Mean-field theory and entanglement in the XY model on a graph of five sites and five bonds

Each site has a spin ½ with Pauli matrices X, Y, Z, and a string is a product of these. Is the lowest energy of a product of single-site states also a lower bound on the lowest eigenvalue E₀?
  (a) H = −X₁X₂ − 2X₂X₃ − 4X₂X₄ − 2X₃X₄ − X₄X₅ − Y₁Y₂ − 3Y₂Y₃ − Y₂Y₄ − 3Y₃Y₄ − Y₄Y₅
  (b) H = 2X₁X₂ + X₂X₃ + X₂X₄ + 2X₃X₄ + 2X₄X₅ + Y₁Y₂ + 4Y₂Y₃ + Y₂Y₄ + Y₃Y₄ + Y₄Y₅

Bounds are rounded outwards (lower ones down, upper ones up). Percentages come from the rounded numbers as printed.

(a) Such a product, with Bloch vectors (xᵢ, yᵢ, zᵢ), has the energy E = −x₁x₂ − 2x₂x₃ − 4x₂x₄ − 2x₃x₄ − x₄x₅ − y₁y₂ − 3y₂y₃ − y₂y₄ − 3y₃y₄ − y₄y₅. Each vector has length at most 1, so with one Lagrange multiplier for each site,
  L = (x₁² + y₁²) + 7(x₂² + y₂²) + 4(x₃² + y₃²) + 7(x₄² + y₄²) + (x₅² + y₅²) ≤ 20,
and completing the squares gives
  2E + L = (x₁ − x₂)² + (−x₄ + x₅)² + (y₁ − y₂)² + (−y₄ + y₅)² + (−x₂ + 2x₃ − x₄)² + 5(x₂ − x₄)² + (1/4)(−3y₂ + 4y₃ − 3y₄)² + (1/60)(15y₂ − 13y₄)² + (14/15)y₄².
So every product of single-site states, and every mixture of them, has E ≥ −10.

Now allow entanglement, and take these blocks side by side (unnormalized, with Z = 1 on ↑):
  |↑⟩ + |↓⟩ on site 1, with ⟨X₁⟩ = 1, ⟨Y₁⟩ = 0
  2|↑↑↑⟩ + 6|↑↑↓⟩ + 7|↑↓↑⟩ + 6|↑↓↓⟩ + 6|↓↑↑⟩ + 7|↓↑↓⟩ + 6|↓↓↑⟩ + 2|↓↓↓⟩ on sites 2, 3 and 4, with ⟨X₂⟩ = ⟨X₄⟩ = ⟨X₂X₃⟩ = ⟨X₃X₄⟩ = 108/125, ⟨Y₂⟩ = ⟨Y₄⟩ = 0, ⟨X₂X₄⟩ = 4/5, ⟨Y₂Y₃⟩ = ⟨Y₃Y₄⟩ = 12/25, ⟨Y₂Y₄⟩ = 44/125
  |↑⟩ + |↓⟩ on site 5, with ⟨X₅⟩ = 1, ⟨Y₅⟩ = 0
A term's mean is the product of its parts' means in the blocks. This gives ⟨H⟩ = −108/125 − 2·(108/125) − 4·(4/5) − 2·(108/125) − 108/125 − 3·(12/25) − 44/125 − 3·(12/25) = −11.616. That is 16% deeper than the bound on products. So mean-field theory gives no lower bound, and every ground state is entangled.

On any set of mutually anticommuting strings P, Σ⟨P⟩² ≤ 1, because the operator Σ⟨P⟩P has the mean Σ⟨P⟩² and squares to that same number. These inequalities can be added with weights. The weighted sets
  2 × {X₂X₃, Y₁Y₂}
  2 × {X₁X₂, Y₂Y₃}
  5 × {X₂X₄, Y₂Y₃}
  2 × {X₃X₄, Y₂Y₄}
  2 × {X₂X₃, Y₃Y₄}
  3 × {X₂X₄, Y₃Y₄}
  2 × {X₄X₅, Y₃Y₄}
  2 × {X₃X₄, Y₄Y₅}
add up to 2⟨X₁X₂⟩² + 4⟨X₂X₃⟩² + 8⟨X₂X₄⟩² + 4⟨X₃X₄⟩² + 2⟨X₄X₅⟩² + 2⟨Y₁Y₂⟩² + 7⟨Y₂Y₃⟩² + 2⟨Y₂Y₄⟩² + 7⟨Y₃Y₄⟩² + 2⟨Y₄Y₅⟩² ≤ 20. By Cauchy–Schwarz, with each squared coupling divided by its coefficient in that sum,
  ⟨H⟩² ≤ 20·(1/2 + 4/4 + 16/8 + 4/4 + 1/2 + 1/2 + 9/7 + 1/2 + 9/7 + 1/2) = 1270/7,
so all states have ⟨H⟩ ≥ −13.4696.

Hence −13.4696 ≤ E₀ ≤ −11.616, a gap of 16% of the trial energy's depth below the spectrum's mean (at 0). Numerically (uncertified) E₀ ≈ −12.1364, so the lower bound has 72% of the slack.

(b) Here E = 2x₁x₂ + x₂x₃ + x₂x₄ + 2x₃x₄ + 2x₄x₅ + y₁y₂ + 4y₂y₃ + y₂y₄ + y₃y₄ + y₄y₅. With
  L = 2(x₁² + y₁²) + 5(x₂² + y₂²) + 5(x₃² + y₃²) + 4(x₄² + y₄²) + 2(x₅² + y₅²) ≤ 18,
we have
  2E + L = 2(x₁ + x₂)² + 2(x₄ + x₅)² + (1/2)(2y₁ + y₂)² + (1/2)(y₄ + 2y₅)² + (1/2)(x₂ + 2x₃ + 2x₄)² + (5/2)x₂² + 3x₃² + (1/5)(4y₂ + 5y₃ + y₄)² + (1/130)(13y₂ + 2y₄)² + (85/26)y₄².
So every product of single-site states has E ≥ −9.

Now allow entanglement, and take these blocks side by side:
  |↑↑↑⟩ − 4|↑↑↓⟩ + 6|↑↓↑⟩ + 4|↑↓↓⟩ − 4|↓↑↑⟩ − 6|↓↑↓⟩ + 4|↓↓↑⟩ − |↓↓↓⟩ on sites 1, 2 and 3, with ⟨X₂⟩ = −20/69, ⟨Y₂⟩ = ⟨Y₃⟩ = 0, ⟨X₃⟩ = 40/69, ⟨X₁X₂⟩ = ⟨X₂X₃⟩ = −40/69, ⟨Y₁Y₂⟩ = ⟨Y₂Y₃⟩ = −56/69
  |↑↑⟩ + 3|↑↓⟩ − 3|↓↑⟩ − |↓↓⟩ on sites 4 and 5, with ⟨X₄⟩ = −3/5, ⟨Y₄⟩ = 0, ⟨X₄X₅⟩ = −1, ⟨Y₄Y₅⟩ = −4/5
This gives ⟨H⟩ = 2·(−40/69) − 40/69 + (−20/69)·(−3/5) + 2·(40/69)·(−3/5) + 2·(−1) − 56/69 + 4·(−56/69) − 4/5 = −3146/345 ≤ −9.1188. That is 1.3% deeper than the bound on products, so the ground state is entangled.

The weighted sets
  1 × {X₂X₃, Y₁Y₂}
  2 × {X₁X₂, Y₂Y₃}
  1 × {X₂X₄, Y₂Y₃}
  1 × {X₃X₄, Y₂Y₃}
  1 × {X₄X₅, Y₂Y₄}
  1 × {X₄X₅, Y₃Y₄}
  1 × {X₃X₄, Y₄Y₅}
add up to 2⟨X₁X₂⟩² + ⟨X₂X₃⟩² + ⟨X₂X₄⟩² + 2⟨X₃X₄⟩² + 2⟨X₄X₅⟩² + ⟨Y₁Y₂⟩² + 4⟨Y₂Y₃⟩² + ⟨Y₂Y₄⟩² + ⟨Y₃Y₄⟩² + ⟨Y₄Y₅⟩² ≤ 8. By Cauchy–Schwarz,
  ⟨H⟩² ≤ 8·(4/2 + 1 + 1 + 4/2 + 4/2 + 1 + 16/4 + 1 + 1 + 1) = 128,
so all states have ⟨H⟩ ≥ −8√2 ≥ −11.3138.

Hence −11.3138 ≤ E₀ ≤ −9.1188, a gap of 24% of the trial energy's depth below the spectrum's mean (at 0). Numerically E₀ ≈ −9.2886, so the lower bound has 92% of the slack.